Moment hierarchy for the spin-5/2 Heisenberg model on the pendant-spin martini lattice, J = (1, 1, 1, 0.4)

Spins 5/2 sit on the infinite martini lattice with one extra site hanging from every site. Its 2D cell has eight sites (A1 to A3, B, C1 to C3, D), and B(0,−1) is B shifted by (0,−1) cells. Each cell's ten bonds form four symmetry classes:
class 1, J₁ = 1: A1–A2, A1–A3, A2–A3 (making triangles)
class 2, J₂ = 1: A1–B(0,−1), A2–B(−1,0), A3–B (making three-arm stars)
class 3, J₃ = 1: A1–C1, A2–C2, A3–C3 (to the pendant sites, making dimers)
class 4, J₄ = 0.4: B–D (to the pendant sites, making dimers)
H = Σ J Sᵢ·Sⱼ counts each bond once, with ħ = 1. Bound the ground-state energy per site, e.

Bounds and proved ranges are rounded outwards (lower ends down, upper ends up). Gaps and percentages come from the printed numbers.

Let c₁, c₂, c₃, c₄ be the means of ⟨S·S⟩ over each class. Then e = 0.375 c₁ + 0.375 c₂ + 0.375 c₃ + 0.05 c₄. Adding angular momenta shows c₃ ≥ −35/4 on a bond, c₂ + c₃ ≥ −15 on a two-arm star (A1, C1, B(0,−1)), c₂ + c₄ ≥ −15 on a two-arm star (B, A3, D) and 3c₁ ≥ −51/4 on a triangle (A1, A2, A3). Multiplying by 0.05, 0.325, 0.05 and 0.125 and summing gives e ≥ −7.6563.

Any state bounds e from above. These repeat a unit along the given cell vectors, perhaps with commuting or disjoint gates on top, so that interval arithmetic can evaluate them on the infinite lattice.
optimized unit | repeated by | e ≤
24 unentangled spins | (1,1) (1,−2) | −6.1718
24 spins with 30 commuting gates exp(−iθSᶻSᶻ), one a bond, in local axes | (1,1) (1,−2) | −6.6667
three 6-site, one 4-site and two 1-site clusters | (1,1) (1,−2) | −6.6012
three 6-site, one 4-site and two 1-site clusters joined by four 2-site gates | (1,1) (1,−2) | −6.6820

The matrix ⟨P†Q⟩ over any list of operators is positive semidefinite in every state. A ground state averaged over symmetries keeps its energy, so entries can be equated under translations and 6 point operations, and many vanish or coincide by spin symmetries and time reversal. Optimizing over the remaining entries, or moments, is a semidefinite program, whose dual certificate is verified in interval arithmetic. Lists are centred on A1, B, C1 and D, with 1 included, and reach is the sum of an operator's sites' distances from the centre, in bonds. For example, with A1, A2, B(0,−1) as sites 0 to 2, the matrix's real part, summed over components, includes
P \ Q | S₀ | S₁ | S₂ | iS₀×S₁ | iS₀×S₂
S₀ | 35/4 | c₁ | c₂ | −c₁ | −c₂
S₁ | c₁ | 35/4 | ⟨S₁·S₂⟩ | c₁ | 0
S₂ | c₂ | ⟨S₁·S₂⟩ | 35/4 | 0 | c₂
iS₀×S₁ | −c₁ | c₁ | 0 | 1225/16 − c₁ − ⟨(S₀·S₁)²⟩ | (35/4)⟨S₁·S₂⟩ − Re⟨(S₀·S₁)(S₀·S₂)⟩
iS₀×S₂ | −c₂ | 0 | c₂ | (35/4)⟨S₁·S₂⟩ − Re⟨(S₀·S₁)(S₀·S₂)⟩ | 1225/16 − c₂ − ⟨(S₀·S₂)²⟩

rung | operators added (how many at each centre) | moments | e ≥ | relative gap to −6.6820 | uncertified c₁, c₂, c₃, c₄ | seconds
1 | Sᵢ to reach 1 (5+5+2+2) | 9 | −8.6407 | 29% | −4.38, −8.75, −8.75, −8.75 | <0.1
2 | Sᵢ to reach 4 (44+44+24+26) | 120 | −8.6407 | 29% | −4.38, −8.75, −8.75, −8.75 | <0.1
3 | Sᵢ·Sⱼ on bonds to reach 4 (12+16+5+4) | 158 | −8.6407 | 29% | −4.38, −8.75, −8.75, −8.75 | <0.1
4 | Sᵢ×Sⱼ on bonds to reach 6 (26+28+12+16) | 307 | −6.9593 | 4.1% | −3.48, −6.63, −7.54, −6.78 | 0.1
5 | rank-2 SᵢSⱼ on bonds to reach 4 (12+16+5+4) | 307 | −6.9593 | 4.1% | −3.48, −6.63, −7.54, −6.78 | 0.1
6 | products of spins two steps apart to reach 3 (48+45+9+9) | 704 | −6.9142 | 3.5% | −3.46, −6.59, −7.49, −6.71 | 0.3
7 | three-spin products to reach 3 (52+60+12+12) | 1356 | −6.8787 | 2.9% | −3.36, −6.61, −7.48, −6.73 | 1
8 | Sᵢ to reach 6 (96+98+67+71); Sᵢ×Sⱼ on bonds to reach 10 (77+85+52+49); products of spins two steps apart to reach 4 (99+99+36+45); three-spin products to reach 5 (88+96+24+24) | 4470 | −6.8608 | 2.7% | −3.36, −6.58, −7.46, −6.70 | 39
Rank 2 is the symmetric traceless part of the tensor product, and pairs two steps apart get all three products. Three-spin products live on connected triples, as Sᵢ(Sⱼ·Sₖ) and Sᵢ·(Sⱼ×Sₖ). The levels of a two-arm star require c₂ + c₃ ≥ −15, but rungs 1, 2 and 3 have −17.50, −17.50 and −17.50. Rung 4 has −14.17.

Starting from rung 7's −6.8787, each group of operators is either dropped or extended by one shell, and the extensions' gains were used to choose rung 8:
operators | e ≥ if dropped | next reach (how many) | moments | e ≥ if extended
Sᵢ | −6.9087 | 5 (67+71+44+44) | 1725 | −6.8737
Sᵢ·Sⱼ on bonds | −6.8860 | 5 (24+28+12+13) | 1462 | −6.8785
Sᵢ×Sⱼ on bonds | −6.9259 | 7 (46+46+24+28) | 1677 | −6.8723
rank-2 SᵢSⱼ on bonds | −6.8787 | 5 (24+28+12+13) | 1462 | −6.8787
products of spins two steps apart | −6.8939 | 4 (99+99+36+45) | 1908 | −6.8735
three-spin products | −6.9142 | 4 (68+60+12+12) | 1512 | −6.8766
Dropping Sᵢ×Sⱼ on bonds costs most, 0.0472 or 24% of that rung's gap. Of the extensions that were run, that of Sᵢ×Sⱼ on bonds gains most, 0.0064 or 3.3% of that rung's gap.

Rung 8 raises the −7.6563 worked out above to −6.8608, with a separate certificate that isn't printed. So −6.8608 ≤ e ≤ −6.6820, which is 0.5102 to 0.6890 below the unentangled state's −6.1718. Minimizing and maximizing a mean under rung 7 and e ≤ −6.6820 bounds it too.
symmetry-averaged mean | rung 8, uncertified | best trial state | proved range
c₁ | −3.357 | −3.285 | −3.841 to −2.483
c₂ | −6.581 | −6.308 | −7.046 to −5.542
c₃ | −7.464 | −7.393 | not run
c₄ | −6.698 | −6.239 | −7.982 to −2.269 (valid, but the solve stopped short)
S·S on A1–D(0,−1) (2 steps) | 5.922 | not run | 1.552 to 6.243
S·S on A1–C2 (2 steps) | 3.075 | not run | 2.038 to 3.286
S·S on A1–C3(0,−1) (3 steps) | −5.564 | not run | −6.727 to −3.095
S·S on A1–D (3 steps) | −2.952 | not run | not run
S·S on A1–C2(1,0) (4 steps) | 2.651 | not run | not run

At other values of J₃, rung 7 and a state with commuting gates, its repeating unit and angles chosen afresh for each row, give these bounds, beside the rung's uncertified means:
J₃ | e ≥ | e ≤ | relative gap | c₁ | c₂ | c₃ | c₄ | S·S on A1–D(0,−1)
0.25 | −4.8667 | −4.7313 | 2.9% | −3.65 | −6.81 | −6.65 | −6.49 | 6.04
0.5 | −5.5111 | −5.3563 | 2.9% | −3.54 | −6.75 | −7.06 | −6.58 | 6.05
0.75 | −6.1853 | −6.0041 | 3.0% | −3.45 | −6.68 | −7.31 | −6.66 | 6.02
1.25 | −7.5858 | −7.3396 | 3.4% | −3.29 | −6.53 | −7.60 | −6.79 | 5.91
1.5 | −8.3035 | −8.0199 | 3.5% | −3.22 | −6.45 | −7.70 | −6.84 | 5.85
2 | −9.7624 | −9.3956 | 3.9% | −3.10 | −6.31 | −7.85 | −6.94 | 5.73